Two-mode Dicke model of 5 qubits

N = 5 qubits with Pauli matrices X, Y, Z couple to two untruncated modes through q = a + a†, q′ = b + b† and y = ΣXᵢ/√N. In units of a's quantum,
H = a†a + 4b†b + 0.25ΣZᵢ + 0.5qy + 0.3q′y.
Enclose the ground energy E over all spin sectors, and ⟨q²⟩.

Bounds are rounded outwards (lower ones down, upper ones up), and product states' energies are rounded up. Gaps come from the printed numbers.

With |A|² = A†A, a†a = |a − a†|²/4 + q²/4 − 1/2, so the commuting coordinates x = (q, q′, y) have the potential xᵀKx/4, with K = [1, 0, 1; 0, 4, 0.6; 1, 0.6, 0]. The qubits' splitting is Δ = 0.5. If their total spin were an oscillator (Holstein–Primakoff), the squared frequencies would be the eigenvalues of diag(1, 4, 0.5)(K + diag(0, 0, 0.5)), so z³ − 17.25z² + 19.03z + 4.72 = 0 and z ≈ −0.208, 1.41, 16.0. A negative root means that ⟨X⟩ = 0 is unstable at large N, so there is no estimate. A product state with ⟨X⟩ = 0.889, and each mode in its best Gaussian state, gives E ≤ −1.6491. Ritz's method on 19926 permutation-symmetric states about ⟨X⟩ = 0 gives E ≤ −1.7084, a gain of C ≈ 0.0593.

From below, subtract |A|²/4 for one operator A on each mode and each qubit, as if the ground state were a Gaussian in x.
For a: A = (a − a†) + 0.953q − 0.003q′ + 0.928y. Its commutator leaves (0.953 − 1)/2 = −0.0235.
For b: A = 2(b − b†) − 0.006q + 1.999q′ + 0.292y. Its commutator leaves (3.998 − 4)/2 = −0.001.
For a qubit: A = −icY + 1.048(X − y/√5) + (0.302q + 0.048q′ + 0.388y)/√5. Its own X has the weight 1.048 + (0.388 − 1.048)/5 = 0.916, so c = 0.5/0.916 ≈ 0.54585 makes the commutator supply 0.25Z. In the sum over the group, Σ(X − y/√N)² = N − y² and its cross terms cancel, so the group costs 5(c² + 1.048²)/4 ≤ 1.7454.
Let W's rows be the linear forms in x that end each A. What is left of K is
K + diag(0, 0, 1.048²) − WᵀW = [0.000551, 0.000357, 0.000192; 0.000357, 0.001686, 0.000452; 0.000192, 0.000452, 0.001312].
That is positive semidefinite, with the nonzero pivots 5.5e-4, 0.0015, 0.0012, so E ≥ −0.0235 − 0.001 − 1.7454 = −1.7699.

With more digits, and with parts of W left out:
restriction | lower bound | gap/C | time
no x in the modes' A (adiabatic) | −4.150 | 41 | 20 ms
W diagonal | −2.759 | 18 | 20 ms
no q or q′ in the qubits' A | −1.799 | 1.5 | 20 ms
no y in the modes' A | −2.166 | 7.7 | 20 ms
no restriction | −1.7679 | 1.0 | 20 ms

Re-optimized squares give H + 0.05q² ≥ −1.5789 and H − 0.05q² ≥ −2.0614. Subtracting E ≤ −1.7084 and dividing shows 2.59 ≤ ⟨q²⟩ ≤ 7.06 in the ground state, where a's vacuum has 1.

With one thing changed, and C taken afresh in each row:
change | product state's ⟨X⟩ | its energy | oscillator estimate | E | gap/C
mode–qubit couplings × 0.25 | 0 | −1.250000 | −1.262183 | [−1.262092, −1.262077] | 0.0012
× 0.5 | 0 | −1.25000 | −1.30775 | [−1.30492, −1.30440] | 0.0096
× 0.75 | 0.579 | −1.276 | unstable | [−1.421, −1.409] | 0.090
× 1.5 | 0.979 | −3.1930 | unstable | [−3.2560, −3.2026] | 5.6
× 2 | 0.993 | −5.5216 | unstable | [−5.5592, −5.5250] | 10
each N × 4 | 0.889 | −6.596 | unstable | [−6.704, −6.629] | 2.3
each N × 20 | 0.889 | −32.983 | unstable | [−33.088, −33.015] | 2.3